O(3) quantum rotors on the zigzag chain

Each site of the infinite zigzag chain (short bonds join i to i + 1, and long bonds i to i + 2) has a unit vector n with 3 components, whose squared angular momentum L² has levels l(l + 1). A site has 2 short bonds and 2 long bonds.
H = ½ Σ L_i² − 3 Σ_short n_i·n_j − ¾ Σ_long n_i·n_j.
Bound the ground-state energy per site, e.

Bounds are rounded outwards (lower ones down, upper ones up). Gaps come from the printed bounds.

Write the coupling as −(15/4)n·γn, where the matrix γ has 0.4 on short bonds and 0.1 on long bonds. Then −1 ≤ γ ≤ 1, and dropping L² gives e ≥ −15/4. Next give each bond the share |γ_ij| of its ends' kinetic energy. Its ground state is rotation invariant, and there it is |γ_ij| times the pendulum L² − (15/2) cos θ, with cos θ = n_i·n_j, which is tridiagonal on the zonal harmonics C_l, since cos θ C_l = ((l + 1)C_(l+1) + l C_(l−1))/(2l + 1). Its off-diagonal entries are negative, so putting any positive numbers in place of the C_l bounds it by the least ratio of a row's value to its C_l. Successive ratios C_l/C_(l−1) = 0.553, 0.326, 0.209, 0.167, 1, 1, … give at least −4.153. The shares add up to ½ per site, so e ≥ −2.077.

Completing a square gives L_i² ≥ div F_i − F_i² for any tangent field F_i. For a matrix B = b(γ), let F_i be the part of (Bn)_i tangent to the sphere, and s = n_i·(Bn)_i. Then L_i² ≥ 2(B_ii − s) + s² − (Bn)_i², and s² − 2s ≥ −1. What is left of H is a quadratic form in unit vectors, which its extreme eigenvalue bounds, so
e ≥ tr b − 1/2 − ½ max(b² + (15/2)γ),
with the trace taken per site and the maximum over −1 ≤ γ ≤ 1. Closed walks, with steps u = 0.4 and v = 0.1, give tr γ² = 2u² + 2v² = 0.34, tr γ³ = 6u²v = 0.096, tr γ⁴ = 6u⁴ + 24u²v² + 6v⁴ = 0.1926, tr γ⁵ = 40u⁴v + 60u²v³ = 0.112 and tr γ⁶ = 20u⁶ + 210u⁴v² + 180u²v⁴ + 20v⁶ = 0.13858, while tr γ = 0.
b = 2.23 − 1.68γ has tr b = 2.23 and b² + (15/2)γ = 4.9729 + 0.0072γ + 2.8224γ² ≤ 7.803, so e ≥ −2.172.
b = 2.7 − 1.67γ − 0.7γ² has tr b = 2.462 and b² + (15/2)γ = 7.29 − 1.518γ − 0.9911γ² + 2.338γ³ + 0.49γ⁴ ≤ 7.609, so e ≥ −1.843.
b = 2.75 − 1.44γ − 0.66γ² − 0.35γ³ has tr b = 2.492 and b² + (15/2)γ = 7.5625 − 0.42γ − 1.5564γ² − 0.0242γ³ + 1.4436γ⁴ + 0.462γ⁵ + 0.1225γ⁶ ≤ 7.592, so e ≥ −1.804.
The spherical model's b = √(7.5 − (15/2)γ) has tr b ≥ 2.5311 by Gauss quadrature, so e ≥ −1.719, which is the spin-wave energy less 1/2.

From above, independent rotors with |ψ|² = exp(κ cos θ) have ⟨cos θ⟩ = m(κ) = coth κ − 1/κ and energy ¼κm − (15/4)m². At κ = 4.9, m = 0.79603 and e ≤ −1.401. The bound from a Jastrow state, |ψ|² = exp(−0.51 × potential energy), is only −0.702.

The table collects the lower bounds, by the degree of b. Gaps to −1.401 are relative to the best trial state's |e|, 1.401.
method | e ≥ | gap | seconds
single bonds | −2.077 | 48% | –
degree 1 | −2.172 | 55% | 0.003
degree 2 | −1.843 | 32% | 0.003
degree 3 | −1.804 | 29% | 0.006
degree 5 | −1.751 | 25% | 0.009
degree 8 | −1.730 | 23% | 0.05
square root | −1.719 | 23% | 0.06
So −1.719 ≤ e ≤ −1.401. Second-order perturbation theory gives −(9 + 9/16)/6 ≈ −1.594, which isn't excluded. Spin waves give −15/4 + 2.531 ≈ −1.22, above a trial state.

With the coupling scaled, and the better lower bound's gap relative to the size of the upper bound:
factor | e ≥ (bonds) | e ≥ (square root) | e ≤ | state | gap
1/8 | −0.0699 | −0.0413 | −0.0236 | Jastrow | 75%
1/4 | −0.250 | −0.167 | −0.084 | Jastrow | 99%
1/2 | −0.775 | −0.585 | −0.342 | product | 71%
2 | −5.03 | −4.43 | −4.01 | product | 10%
4 | −11.39 | −10.44 | −9.90 | product | 5.5%
16 | −52.55 | −50.38 | −49.42 | product | 1.9%